Choosing moments to bound the energy of an open sawtooth chain of 5 triangles in the Hubbard model

The 11 sites have one orbital each, and the 15 bonds are 1–2–3–4–5–6, 1–7, 2–7, 2–8, 3–8, 3–9, 4–9, 4–10, 5–10, 5–11 and 6–11. The Hamiltonian is H = −t Σ hᵢⱼ + U Σ nᵢ↑nᵢ↓, where hᵢⱼ = Σσ (c†ᵢσ cⱼσ + h.c.) hops along a bond. Here t = 1 and U = 8, so energies are in units of t.

E₀ is the lowest energy of this finite lattice model with 11 electrons. Which of 10 families of constraints raise a lower bound on it most cheaply?

Bounds are rounded outwards (lower ones down, upper ones up), and in the table of candidates, shares between 1.5% and 2% are rounded down. Unless stated otherwise, gaps and percentages come from the printed numbers.

The one-electron levels are −3.027, −2.446, −1.631, −0.797, −0.201, 1 (twice), 1.265, 1.370, 1.594 and 1.872, so 11 free electrons leave an open shell, with one in the two orbitals at 1, at a total of −15.20. With the interaction, the best determinant found gives E₀ ≤ −2.52555, and a Lanczos vector of spin 1/2 over 213,444 determinants gives E₀ ≤ −3.63475. Their difference, 1.10920, serves as the correlation energy.

A ground state chosen with total Sᶻ = ½ makes the matrix ⟨A†B⟩ positive semidefinite for A, B in any list of operators, and has ⟨A†(Σnᵢ − 11)⟩ = ⟨A†(Sᶻ − ½)⟩ = 0, so the least ⟨H⟩ under these conditions is a lower bound. The first list has 1, cᵢσ, nᵢ, nᵢ↑nᵢ↓, cᵢ↑cᵢ↓, the spins Sᵢ and their adjoints. Averaging over the eight permutations of the sites that preserve H leaves 273 unknown moments, and the bound is −14.94417. No state has the optimal moments found. They make site 2 empty, single and double with probabilities p₀ = 0.000, p₁ = 1.000 and p₂ = 0.000, for which Cauchy–Schwarz limits √(⟨h₁₂⟩² + ⟨h₂₃⟩² + ⟨h₂₇⟩² + ⟨h₂₈⟩²) to √(8p₁)(√p₀ + √p₂) = 0.00, yet they have √(0.957² + 0.742² + 0.957² + 1.159²) = 1.93.

At site 2 the equations of motion are
  [c₂↑, H] = −c₁↑ − c₃↑ − c₇↑ − c₈↑ + 8n₂↓c₂↑,
  [n₂↓c₂↑, H] = 8n₂↓c₂↑ − (n₂↓c₁↑ − S⁻₂c₁↓ + c†₁↓c₂↑c₂↓) − (n₂↓c₃↑ − S⁻₂c₃↓ + c†₃↓c₂↑c₂↓) − (n₂↓c₇↑ − S⁻₂c₇↓ + c†₇↓c₂↑c₂↓) − (n₂↓c₈↑ − S⁻₂c₈↓ + c†₈↓c₂↑c₂↓).
They suggest some of these 10 candidates, each taken together with adjoints, spin-rotated images and i ↔ j:
- Hubbard operators: nᵢ↓cᵢ↑ on the 11 sites
- hops: Σσ c†ᵢσ cⱼσ on the 15 bonds
- singlet pairs: cᵢ↑cⱼ↓ − cᵢ↓cⱼ↑ on the 15 bonds
- spin-dressed electrons: Sᶻᵢcⱼ↑ + S⁻ᵢcⱼ↓ on the 15 bonds
- pair-dressed holes: c†ⱼ↓cᵢ↑cᵢ↓ on the 15 bonds
- exchange operators: Sᵢ·Sⱼ on the 15 bonds
- spin-dressed Hubbard operators: Sᶻᵢ(nⱼ↓ − ½)cⱼ↑ + S⁻ᵢ(nⱼ↑ − ½)cⱼ↓ on the 15 bonds
- distant pair dressings: c†ₖ↓cᵢ↑cᵢ↓ on the 16 pairs i, k two bonds apart
- distant hops: c†ᵢσ cₖσ′ on the 16 pairs i, k two bonds apart
- three-site density matrices: ρ ⪰ 0 on the 21 connected triples

Each round tries every candidate left. The table gives the share of the remaining gap that it closes, and in brackets the moments that it adds. Of those that close at least 2% and a third of the round's largest share, the best per added moment is kept. A row ends when its family is kept, and too large means over 3500 moments. Nothing tried in round 6 reaches 2%, so we stop there. Figures for sets whose bounds aren't printed use unrounded values.

candidate | round 1 | round 2 | round 3 | round 4 | round 5 | round 6
Hubbard operators | 80% (116) | 32% (104)
hops | 65% (243) | 11% (217) | 4% (205) | 1.7% (166) | 14% (136) | 0% (136)
singlet pairs | 74% (103)
spin-dressed electrons | 0% (499) | 22% (487) | 66% (623)
pair-dressed holes | 54% (438) | 11% (407) | 13% (569) | 10% (932) | 17% (744) | too large
exchange operators | 0% (180) | 14% (180) | 9% (180) | 4% (166) | <0.1% (117) | 0% (117)
spin-dressed Hubbard operators | <0.1% (541) | 7% (529) | 33% (623) | 30% (940) | 61% (744)
distant pair dressings | 7% (452) | 1% (425) | 2% (577) | 0.5% (1032) | 1% (954) | too large
distant hops | 14% (758) | 5% (738) | 3% (714) | 1% (644) | 0.2% (632) | too large
three-site density matrices | 91% (1421) | 82% (1377) | 74% (1315) | 46% (1082)

round | added | moments | largest block | seconds for the kept set | E₀ ≥ | gap/correlation energy
1 | singlet pairs | 376 | 14 | 0.2 | −6.57410 | 265%
2 | Hubbard operators | 480 | 14 | 0.2 | −5.63226 | 180%
3 | spin-dressed electrons | 1103 | 22 | 1.1 | −4.31003 | 61%
4 | three-site density matrices | 2185 | 22 | 8.5 | −4.00274 | 33%
5 | spin-dressed Hubbard operators | 2929 | 34 | 18 | −3.77737 | 13%

The spin-dressed electrons work together with the singlet pairs: they raise the bound by under 0.001 in round 1, but by 0.657 in round 2. Once the singlet pairs are in, the gain from three-site density matrices falls from 10.240 to 2.417. Leaving one family out of the final set multiplies its gap by 1.00 (singlet pairs), 2.6 (Hubbard operators), 2.8 (spin-dressed electrons), 3.3 (three-site density matrices) and 2.6 (spin-dressed Hubbard operators).

Here are some uncertified moments of the optima found, beside the symmetry-averaged trial state's. Some spin correlations are left out.

moment | round 1 | round 2 | round 5 | trial state
⟨n₁⟩ | 1.002 | 1.008 | 1.000 | 1.002
⟨n₂⟩ | 0.986 | 0.992 | 0.996 | 0.999
⟨n₃⟩ | 0.990 | 0.987 | 0.998 | 1.003
⟨n₈⟩ | 1.012 | 1.004 | 1.003 | 0.996
⟨n₉⟩ | 1.014 | 1.004 | 1.004 | 0.996
⟨n₁↑n₁↓⟩ | 0.054 | 0.039 | 0.034 | 0.030
⟨n₂↑n₂↓⟩ | 0.074 | 0.059 | 0.058 | 0.052
⟨n₃↑n₃↓⟩ | 0.079 | 0.061 | 0.058 | 0.052
⟨n₈↑n₈↓⟩ | 0.063 | 0.041 | 0.037 | 0.034
⟨n₉↑n₉↓⟩ | 0.063 | 0.040 | 0.036 | 0.035
⟨h₁₂⟩ | 0.802 | 0.619 | 0.483 | 0.468
⟨h₁₇⟩ | 0.746 | 0.623 | 0.523 | 0.465
⟨h₂₃⟩ | 0.914 | 0.640 | 0.483 | 0.276
⟨h₂₈⟩ | 0.816 | 0.716 | 0.539 | 0.578
⟨h₃₄⟩ | 0.909 | 0.625 | 0.482 | 0.279
⟨S₁·S₂⟩ | – | – | −0.201 | −0.221
⟨S₁·S₇⟩ | – | – | −0.257 | −0.229
⟨S₂·S₃⟩ | – | – | −0.172 | −0.014
⟨S₂·S₈⟩ | – | – | −0.247 | −0.326

The mean occupations per one-electron orbital, each rounded on its own, are:

level | round 1 | round 2 | round 5 | trial state
−3.027 | 1.614 | 1.797 | 1.635 | 1.612
−2.446 | 1.826 | 1.722 | 1.578 | 1.555
−1.631 | 1.880 | 1.616 | 1.484 | 1.448
−0.797 | 1.913 | 1.474 | 1.333 | 1.301
−0.201 | 1.938 | 1.297 | 1.193 | 1.161
1.000 | 0.629 | 0.696 | 0.739 | 0.770
1.265 | 0.286 | 0.511 | 0.649 | 0.542
1.370 | 0.132 | 0.466 | 0.602 | 0.556
1.594 | 0.091 | 0.395 | 0.568 | 0.609
1.872 | 0.062 | 0.330 | 0.480 | 0.676

With the multipliers checked in interval arithmetic, the families kept give −3.77737 ≤ E₀ ≤ −3.63475. For other values of U, here is the bracket with the first list and Hubbard operators, and the share of it that one more family closes.

U | −8 | −2 | 1 | 2 | 4 | 16
E₀ ≤ | −46.189 | −21.319 | −12.627 | −10.373 | −6.852 | −1.857
E₀ ≥ | −48.255 | −22.097 | −12.886 | −11.217 | −8.759 | −3.368
hops | 0% | 0% | 0% | 1% | 1% | 0.5%
singlet pairs | 0% | 0% | 0% | 7% | 8% | 13%
spin-dressed electrons | 14% | 32% | 75% | 74% | 67% | 78%
pair-dressed holes | 25% | 24% | 26% | 21% | 10% | 4%
exchange operators | 0% | 0% | 0% | 0% | 0% | 0%
spin-dressed Hubbard operators | 7% | 9% | 31% | 24% | 21% | 67%
distant pair dressings | 6% | 3% | 3% | 1% | 1% | <0.1%
distant hops | 0% | 0% | 0% | 0% | 0% | 0%
three-site density matrices | 57% | 62% | 67% | 67% | 57% | 61%